Building a superpotential for the Gaussian well, one function at a time

In the continuum in three dimensions, H = −∇² + V(r) (ħ = 1, mass ½), with V(r) = −400e^(−r²). Bound the lowest level E with ℓ = 0 and with ℓ = 1 by factorizing H. Errors are relative to the binding energy.

Bounds are rounded outwards (lower ones down, upper ones up). Errors come from the printed numbers, unless stated otherwise.

For ℓ = 0 and any φ(r), let A = d/dr − 1/r + φ. On reduced radial functions H = A†A + L, where L = V + φ′ + 2φ/r − φ², so E ≥ inf L (Barta), as A†A ≥ 0. If the solution of Au = 0 has a finite norm and energy, it gives the upper bound ⟨L⟩. Maximizing inf L is a convex problem. Of 27 candidate terms, each step adds the one that does best and can be rounded and proved in interval arithmetic, with near ties going to the shorter formula. A few of the others, picked by rank, are compared with it, using unrounded and uncertified optima. The tables give each step's bounds, L at a few radii, and the time to round and prove the lower bound. Errors are measured from the middle of the node count's interval.

1. Alone, r/(1 + r²) leaves an error of 0.59%. Using r e^(−r²) instead would make it 1.1 times as large, and using r/√(1 + r²) instead would make it 1.2 times as large. With φ = 20r/(1 + r²), L = 60/(1 + r²) − 440r²/(1 + r²)² − 400e^(−r²) ≥ −343.9, tightest at r ≈ 0.29. Here u = r (1 + r²)⁻¹⁰.
2. Adding r e^(−4r²) removes 87% of the error. That gain would be 82% as large with r/(0.25 + r²), under 1% with 1/√r and under 1% with a constant. With φ = 24.5r/(1 + r²) − 5.21r e^(−4r²), L = 73.5/(1 + r²) − 649.25r²/(1 + r²)² − 400e^(−r²) − 15.63e^(−4r²) + 41.68r²e^(−4r²) + 255.29r²e^(−4r²)/(1 + r²) − 27.1441r²e^(−8r²) ≥ −342.16, tightest at r ≈ 0 and 0.35. Here u = r (1 + r²)^(−12.25) exp(−0.65125e^(−4r²)).
3. Adding r e^(−r²) removes 78% of the error. That gain would be 98% as large with r/√(0.25 + r²), 38% with e^(−r) and 23% with 1/r. With φ = 46.9r/(1 + r²) − 4.9r e^(−4r²) − 22.65r e^(−r²), L = 140.7/(1 + r²) − 2293.41r²/(1 + r²)² − 467.95e^(−r²) + 45.3r²e^(−r²) + 2124.57r²e^(−r²)/(1 + r²) − 513.0225r²e^(−2r²) − 14.7e^(−4r²) + 39.2r²e^(−4r²) + 459.62r²e^(−4r²)/(1 + r²) − 221.97r²e^(−5r²) − 24.01r²e^(−8r²) ≥ −341.954, tightest at r ≈ 0 and 0.35.
4. Adding r/√(0.25 + r²) removes 75% of the error. That gain would be 98% as large with r/(0.25 + r²). With φ = 42r/(1 + r²) − 6r e^(−4r²) − 20.7r e^(−r²) + 2.038r/√(0.25 + r²), φ′ = −42(1 + r)(r − 1)/(1 + r²)² + (48r² − 6)e^(−4r²) + 20.7(2r² − 1)e^(−r²) + 4.076/(1 + 4r²)^(3/2) and L ≥ −341.91, tightest at r ≈ 0.19 and 0.42.
5. Adding r e^(−25r²) removes 53% of the error. That gain would be 61% as large with r/√(0.04 + r²). With φ = 39r/(1 + r²) − 6.55r e^(−4r²) − 19.76r e^(−r²) + 3.371r/√(0.25 + r²) − 0.066r e^(−25r²), φ′ = −39(1 + r)(r − 1)/(1 + r²)² + 6.55(8r² − 1)e^(−4r²) + 19.76(2r² − 1)e^(−r²) + 6.742/(1 + 4r²)^(3/2) + (3.3r² − 0.066)e^(−25r²) and L ≥ −341.9022, tightest at r ≈ 0, 0.23 and 0.45.

A validated node count gives −341.895215 < E < −341.895214.
step | lower | error | upper | error | L(0.04) | L(0.14) | L(0.25) | L(0.38) | L(0.6) | time
1 | −343.9 | 0.59% | −341.70 | 0.057% | −340.2 | −341.7 | −343.7 | −342.3 | −320.6 | 10 ms
2 | −342.16 | 0.077% | −341.8855 | 0.0028% | −342.12 | −342.00 | −342.01 | −342.13 | −336.08 | 50 ms
3 | −341.954 | 0.017% | −341.89484 | 0.00011% | −341.946 | −341.920 | −341.924 | −341.942 | −340.57 | 80 ms
4 | −341.91 | 0.0043% | −341.895164 | 0.000015% | −341.876 | −341.904 | −341.905 | −341.905 | −341.455 | 0.1 s
5 | −341.9022 | 0.0020% | −341.895192 | 6.6×10⁻⁶% | −341.9011 | −341.8992 | −341.9017 | −341.8961 | −341.647 | 0.2 s

Refitting without one term multiplies the final unrounded error by 5.0 (r/(1 + r²)), 15 (r e^(−4r²)), 4.2 (r e^(−r²)), 3.8 (r/√(0.25 + r²)) and 2.1 (r e^(−25r²)). At step 4 the dual optimum (uncertified), the lowest-energy distribution that these terms can't rule out, puts probabilities 0.6833, 0.3164 and 0.0003 at r ≈ 0.193, 0.414 and 1.51. Its ⟨r⟩ ≈ 0.263 and ⟨V⟩ ≈ −370 compare with the true 0.260 and −370.

For ℓ = 1, L = V + φ′ + 4φ/r − φ².

1. Alone, r/(1 + r²) leaves an error of 1.0%. Using r e^(−r²) instead would make it 1.2 times as large, and using r/√(0.25 + r²) instead would make it 1.7 times as large. With φ = 20r/(1 + r²), L = 100/(1 + r²) − 440r²/(1 + r²)² − 400e^(−r²) ≥ −307.6, tightest at r ≈ 0.35. Here u = r² (1 + r²)⁻¹⁰.
2. Adding r e^(−4r²) removes 82% of the error. That gain would be 78% as large with r/(0.25 + r²). With φ = 24.4r/(1 + r²) − 5.4r e^(−4r²), L = 122/(1 + r²) − 644.16r²/(1 + r²)² − 400e^(−r²) − 27e^(−4r²) + 43.2r²e^(−4r²) + 263.52r²e^(−4r²)/(1 + r²) − 29.16r²e^(−8r²) ≥ −305.03, tightest at r ≈ 0 and 0.42. Here u = r² (1 + r²)^(−12.2) exp(−0.675e^(−4r²)).
3. Adding r/√(0.25 + r²) removes 78% of the error. That gain would be 99.6% as large with r e^(−r²). With φ = 9r/(1 + r²) − 10r e^(−4r²) + 10.128r/√(0.25 + r²), φ′ = −9(1 + r)(r − 1)/(1 + r²)² + (80r² − 10)e^(−4r²) + 20.256/(1 + 4r²)^(3/2) and L ≥ −304.59, tightest at r ≈ 0.26 and 0.50.

A validated node count gives −304.46284 < E < −304.46283.
step | lower | error | upper | error | L(0.1) | L(0.23) | L(0.34) | L(0.47) | L(0.7) | time
1 | −307.6 | 1.0% | −303.92 | 0.18% | −301.3 | −305.4 | −307.6 | −304.0 | −275.0 | 9 ms
2 | −305.03 | 0.19% | −304.432 | 0.010% | −304.83 | −304.55 | −304.81 | −304.86 | −294.2 | 40 ms
3 | −304.59 | 0.042% | −304.4598 | 0.0010% | −304.04 | −304.56 | −304.53 | −304.57 | −301.15 | 70 ms

At step 3 the dual optimum (uncertified), the lowest-energy distribution that these terms can't rule out, puts probabilities 0.62 and 0.38 at r ≈ 0.268 and 0.495. Its ⟨r⟩ ≈ 0.354 and ⟨V⟩ ≈ −350 compare with the true 0.352 and −350.

These factorizations alone put the excitation energy between 37.30 and 37.45.